Ground-state bootstrap of three coupled Kerr oscillators with two-photon driving

Bosonic modes a, b and c have, with no cut-off on the number of quanta,
  H = a†²a² − 2a†a − (a†² + a²) + b†²b² − 2b†b − (b†² + b²) + c†²c² − 2c†c − (c†² + c²) − 0.25(a†b + b†a) − 0.25(a†c + c†a).
Bound its lowest eigenvalue E₀ on both sides.

Bounds, including derived ones, are rounded outwards (lower ones down, upper ones up). Widths and growth factors come from the printed numbers.

Means are taken in a ground state, averaged over (a, b, c) → (−a, −b, −c), (b, c) → (c, b) and complex conjugation, so they are real. The equations of motion are
  [a, H] = 2a†a² − 2a† − 2a − 0.25b − 0.25c
  [b, H] = 2b†b² − 0.25a − 2b† − 2b
  [c, H] = 2c†c² − 0.25a − 2c† − 2c
Stationarity, ⟨[O, H]⟩ = 0, gives
  O = a²: 4⟨a†a³⟩ − 2⟨a²⟩ − 4⟨a†a⟩ − 0.5⟨ab⟩ − 0.5⟨ac⟩ − 2 = 0
  O = a†b: −2⟨a†b†a²⟩ + 2⟨b†²ab⟩ − 0.25⟨a†a⟩ + 0.25⟨b†b⟩ + 0.25⟨c†b⟩ = 0
  O = ab: 2⟨a†a²b⟩ + 2⟨b†ab²⟩ − 0.25⟨a²⟩ − 4⟨ab⟩ − 4⟨b†a⟩ − 0.25⟨b²⟩ − 0.25⟨bc⟩ = 0
  O = b²: 4⟨b†b³⟩ − 0.5⟨ab⟩ − 2⟨b²⟩ − 4⟨b†b⟩ − 2 = 0
  O = c²: 4⟨c†c³⟩ − 0.5⟨ac⟩ − 2⟨c²⟩ − 4⟨c†c⟩ − 2 = 0
No operator lowers the ground energy, so ⟨O†[H, O]⟩ ≥ 0:
  O = a: −2⟨a†²a²⟩ + 2⟨a²⟩ + 2⟨a†a⟩ + 0.25⟨b†a⟩ + 0.25⟨c†a⟩ ≥ 0
  O = a†: 2⟨a†²a²⟩ − 2⟨a²⟩ + 2⟨a†a⟩ − 0.25⟨b†a⟩ − 0.25⟨c†a⟩ − 2 ≥ 0
  O = b: −2⟨b†²b²⟩ + 0.25⟨b†a⟩ + 2⟨b²⟩ + 2⟨b†b⟩ ≥ 0
  O = b†: 2⟨b†²b²⟩ − 0.25⟨b†a⟩ − 2⟨b²⟩ + 2⟨b†b⟩ − 2 ≥ 0
  O = a†a: 4⟨a²⟩ + 0.25⟨b†a⟩ + 0.25⟨c†a⟩ ≥ 0
  O = a†b: 2⟨a†²b†a²b⟩ − 2⟨a†b†²ab²⟩ + 0.25⟨a†b†a²⟩ − 2⟨b†a²b⟩ + 2⟨a†ab²⟩ + 4⟨a†b†ab⟩ − 0.25⟨b†²ab⟩ − 0.25⟨b†c†ab⟩ − 2⟨b†²b²⟩ + 0.25⟨b†a⟩ + 2⟨b²⟩ ≥ 0

By themselves, squares O†O with O above degree 2 add nothing, since their leading terms can't cancel. They count in the rows that impose both ⟨O†O⟩ ≥ 0 and ⟨O†[H, O]⟩ ≥ 0. The table has the least and greatest ⟨H⟩ that the constraints allow, for all O up to a degree, from exactly checked semidefinite duals. The width between them is relative to 0.815, the best upper bound's gain over the best coherent state, whose energy is about −14.093.

constraints | free moments | lower | upper | width | seconds
squares only | 46 | −15.159 | none | — | 0.1
both, degree 2 | 81 | −15.143 | −4.352 | 13 | 0.3
both, degree 3 | 272 | −14.957 | −10.333 | 5.7 | 14

A trial state with 18 oscillator states a mode gives E₀ ≤ −14.908. With constraints left out at degree 3, each bound's distance from the opposite end of the best interval, [−14.957, −14.908], grows by the factor in brackets:

restriction | lower | upper
O above degree 2 only annihilates | −15.077 (×3.4) | −6.980 (×1.7)
O above degree 2 has at most one creation operator | −15.040 (×2.7) | −9.796 (×1.1)
no O above degree 2 mixes modes | −15.053 (×3.0) | −9.888 (×1.1)
⟨O†[H, O]⟩ ≥ 0 only to degree 2, stationarity kept | −14.981 (×1.5) | −10.064 (×1.1)
⟨O†O⟩ only to degree 2 | −15.104 (×4.0) | −8.840 (×1.3)

With ⟨H⟩ at most the trial state's energy, the constraints bound other means, beside uncertified values.

mean of | certified at degree 3 | an optimum with squares only
a†a | [2.365, 2.442] | 2.44
b†b | [2.251, 2.325] | 2.33
a†²a² | [4.65, 4.98] | 4.81
a†² + a² | [4.12, 4.29] | 4.23
a†b + b†a | [4.15, 4.62] | 4.31
a†b† + ab | [4.11, 4.58] | 4.26
a†b†ab | [5.31, 5.61] | 5.64

The best coherent state, rounded to a = −1.5, b = −1.5 and c = −1.5, gives E₀ ≤ −14.062. The ratio ⟨a†²a²⟩/⟨a†a⟩² is in [0.77, 0.90], so the number distribution is narrower than Poisson's.